The mixture A₅B₂C₂ in a two-dimensional trap, with Coulomb forces

Five bosons A of mass 3, two bosons B of mass 1 and two bosons C of mass 4 move in ℝ², each with p²/2m + ½mx² (ħ = ω = 1). A pair at distance r has V = 2.25/r for AA, V = 2.25/r for AB, V = 0.75/r for AC, V = 2.25/r for BB, V = 0.75/r for BC and V = 0.25/r for CC. E is the ground-state energy.

Bounds, including those on the pairs' levels, are rounded outwards (lower ones down, upper ones up). The gap and its percentage come from the printed numbers.

The total mass is 15 + 2 + 8 = 25. Post's identity makes H − 1 a sum of pair terms ½wp² + ½kr² + V, with k = mm′/25 and w = (m + m′)²/(25mm′). Bazley's projection certifies their levels.
pair | number | k | w | √(wk) | first order | level ≥
AA | 10 | 9/25 | 4/25 | 0.2400 | 0.2400 + 4.8843 | 2.0386
AB | 10 | 3/25 | 16/75 | 0.1600 | 0.1600 + 3.4537 | 1.4080
AC | 10 | 12/25 | 49/300 | 0.2800 | 0.2800 + 1.7405 | 1.2077
BB | 1 | 1/25 | 4/25 | 0.08000 | 0.0800 + 2.8200 | 0.9498
BC | 4 | 4/25 | 1/4 | 0.2000 | 0.2000 + 1.1890 | 0.8422
CC | 1 | 16/25 | 4/25 | 0.3200 | 0.3200 + 0.6267 | 0.7759
So E ≥ 1 + 10 × 2.0386 + 10 × 1.4080 + 10 × 1.2077 + 0.9498 + 4 × 0.8422 + 0.7759 = 52.6375.

The internal kinetic energy of A₅, B₂ and C₂ can be reshared, since any normalized mix of pᵢ − P/N, pⱼ − P′/N′ and two species' relative momentum is conjugate to r, with P and P′ their total momenta. A share s from N bosons of total mass M gives like pairs w = 4s/M, and n unlike pairs √w = Σ√(s(N − 1)²/Mn) + √((M + M′)²/25MM′n). A gives 0.61 (was 3/5) to AA, 0.08 (was 2/25) to AB and 0.31 (was 8/25) to AC; B gives 0.61 (was 3/5) to AB, 0.08 (was 2/25) to BB and 0.31 (was 8/25) to BC; C gives 0.63 (was 3/5) to AC, 0.08 (was 2/25) to BC and 0.29 (was 8/25) to CC (1.4 s to optimize).
pair | w, rounded down | √(wk) | first order | level ≥
AA | 0.61 × 4/15 ≥ 0.16266 | 0.2420 | 0.2420 + 4.8642 | 2.0403
AB | [√(0.08 × 8/75) + √(0.61 × 1/20) + √(289/7500)]² ≥ 0.21466 | 0.1605 | 0.1605 + 3.4484 | 1.4084
AC | [√(0.31 × 8/75) + √(0.63 × 1/80) + √(529/30000)]² ≥ 0.16271 | 0.2795 | 0.2795 + 1.7422 | 1.2072
BB | 0.08 × 2 ≥ 0.16000 | 0.08000 | 0.0800 + 2.8200 | 0.9498
BC | [√(0.31 × 1/8) + √(0.08 × 1/32) + √(1/16)]² ≥ 0.24686 | 0.1987 | 0.1987 + 1.1928 | 0.8411
CC | 0.29 × 1/2 ≥ 0.14500 | 0.3046 | 0.3046 + 0.6423 | 0.7640
Now E ≥ 1 + 10 × 2.0403 + 10 × 1.4084 + 10 × 1.2072 + 0.9498 + 4 × 0.8411 + 0.7640 = 52.6372.

From above take exp(−½Σar²), with a = −0.0113 for AA, −0.0145 for AB, 0.258 for AC, −0.0371 for BB, 0.135 for BC and 0.306 for CC. A pair has ⟨r²⟩ = R and ⟨1/r⟩ = √(π/R), where R is its resistance in a network of conductances a. Modes within A have stiffness −5 × 0.0113 − 2 × 0.0145 + 2 × 0.258 = 0.4305, within B have stiffness −5 × 0.0145 − 2 × 0.0371 + 2 × 0.135 = 0.1233 and within C have stiffness 5 × 0.258 + 2 × 0.135 + 2 × 0.306 = 2.172. Energies are rounded up.
pair | R | (1/2)a(1/m + 1/m′) | (1/2)kR | ⟨V⟩ | all such pairs
AA | 2/0.4305 ≈ 4.6458 | −0.0037 | 0.8363 | 1.8503 | 26.8290
AB | (4/5)/0.4305 + (1/2)/0.1233 + 1/0.3015 ≈ 9.230 | −0.0096 | 0.5538 | 1.3127 | 18.5690
AC | (4/5)/0.4305 + (1/2)/2.172 + 1/2.3818 ≈ 2.5084 | 0.0753 | 0.6021 | 0.8394 | 15.1680
BB | 2/0.1233 ≈ 16.2206 | −0.0371 | 0.3245 | 0.9903 | 1.2777
BC | (1/2)/0.1233 + (1/2)/2.172 + 1/0.386366 ≈ 6.8736 | 0.0844 | 0.5499 | 0.5071 | 4.5656
CC | 2/2.172 ≈ 0.9208 | 0.0765 | 0.2947 | 0.4618 | 0.8330
With the centre of mass, E ≤ 68.2423.

So 52.6375 ≤ E ≤ 68.2423. The gap 15.6048 is 36% of the trial state's Σ|⟨V⟩| = 43.5, and resharing left a wider one, 15.6051, with its rounded shares and levels. Gaussians of the unrounded widths overshoot the reshared levels by totals of 6.6381 for AA, 4.6973 for AB, 2.6674 for AC, 0.3699 for BB, 0.9354 for BC and 0.0712 for CC, leaving 0.2258 for the trial state's extra kinetic energy and rounding.

Scaling every V gives:
V for AB | A's share to AB | Post | reshared | upper
0.45/r | 0.083 | 22.930 | 22.932 | 25.968
9/r | 0.08 | 120.794 | 120.794 | 168.011